Building the Kantorovich potential of five electrons on 6 sites of a square lattice

A finite lattice model has five electrons, at most two per site. The sites are A (0,0), B (0,1), C (0,2), D (1,2), E (0,3), F (1,3):

  A
  B
  C D
  E F

The Coulomb pair energy 60/r is rounded to w = 60, 42, 30, 27, 20, 19 at squared distances r² = 1, 2, 4, 5, 9, 10. A pair on one site has w = 120. The mean occupations are ρ = A 1.4, B 1.05, C 0.85, D 0.6, E 0.65, F 0.45. A plan is a mixture of configurations (lists of occupied sites) with these means, and V is the least mean repulsion of any plan. No quantum state with these occupations has less.

The pair energies are
    A   B   C   D   E   F
A 120  60  30  27  20  19
B     120  60  42  30  27
C         120  60  60  42
D             120  42  60
E                 120  60
F                     120

Given any potential u on the sites, call a configuration's repulsion minus its sum of u its net energy. If c is the lowest of the 126 net energies, averaging gives V ≥ c + Σ u_i ρ_i. Start from the potential of ρ less the one unit of charge nearest the site (its own first), rounded: u = A 174, B 198, C 190, D 163, E 142, F 133. The lowest is ABCDE, with c = 431 − 174 − 198 − 190 − 163 − 142 = −436, so V ≥ −436 + 862.95 = 426.95.

If every lowest configuration has at most k electrons in a set S, but ρ(S) > k, raising u on S by δ gains δ(ρ(S) − k), until a fuller configuration ties. Each step scans many sets for an S with a large gain. It lists the configurations that are lowest, then one that ties with them soonest and its present net energy.
1. S = AB has ρ = 2.45 but gets 2 from ABCDE. AABDE has 3 there, at 448 − 174 − 174 − 198 − 163 − 142 = −403, so δ = 33. Now u = (207, 231, 190, 163, 142, 133), c = −502, V ≥ 441.8.
2. S = EF has ρ = 1.1 but gets 1 from AABDE, ABCDE. ABCEF has 2 there, at 408 − 207 − 231 − 190 − 142 − 133 = −495, so δ = 7. Now u = (207, 231, 190, 163, 149, 140), c = −509, V ≥ 442.5.
3. S = ABCDF has ρ = 4.35 but gets 4 from AABDE, ABCDE, ABCEF. AABCF has 5 there, at 467 − 207 − 207 − 231 − 190 − 140 = −508, so δ = 1. Now u = (208, 232, 191, 164, 149, 141), c = −513, V ≥ 442.85.
4. S = DF has ρ = 1.05 but gets 1 from AABCF, AABDE, ABCDE, ABCEF. ABCDF has 2 there, at 427 − 208 − 232 − 191 − 164 − 141 = −509, so δ = 4. Now u = (208, 232, 191, 168, 149, 145), c = −517, V ≥ 443.05.
5. S = B has ρ = 1.05 but gets 1 from AABCF, AABDE, ABCDE, ABCDF, ABCEF. ABBDE has 2 there, at 473 − 208 − 232 − 232 − 168 − 149 = −516, so δ = 1. Now u = (208, 233, 191, 168, 149, 145), c = −518, V ≥ 443.1.

The lowest configurations can now be mixed into ρ, and such a plan attains the bound:
probability | configuration | repulsion | sum of u
0.4 | ABCDE | 60 + 30 + 27 + 20 + 60 + 42 + 30 + 60 + 60 + 42 = 431 | 949
0.3 | AABCF | 120 + 60 + 30 + 19 + 60 + 30 + 19 + 60 + 27 + 42 = 467 | 985
0.1 | AABDE | 120 + 60 + 27 + 20 + 60 + 27 + 20 + 42 + 30 + 42 = 448 | 966
0.1 | ABCEF | 60 + 30 + 20 + 19 + 60 + 30 + 27 + 60 + 42 + 60 = 408 | 926
0.05 | ABBDE | 60 + 60 + 27 + 20 + 120 + 42 + 30 + 42 + 30 + 42 = 473 | 991
0.05 | ABCDF | 60 + 30 + 27 + 19 + 60 + 42 + 27 + 60 + 42 + 60 = 427 | 945
Hence V = 0.4·431 + 0.3·467 + 0.1·448 + 0.1·408 + 0.05·473 + 0.05·427 = 443.1, which is 263.04 below the mean field, ½Σ_ij w_ij ρ_i ρ_j ≈ 706.14. Relative to that 263.04, the gap was 6.1% initially, 0.49% after step 1, 0.095% after step 3 and 0.019% after step 4.

A state with this density exceeds V by its mean net energy above c. The next configurations are ABDEF (2 above), ABBEF (3 above), AABEF (10 above), ABBCF (13 above), ABBDF (15 above) and AABDF (17 above). So any state with this density, quantum or classical, whose repulsion is at most 443.3 has at least 90% of its probability on the six lowest ones.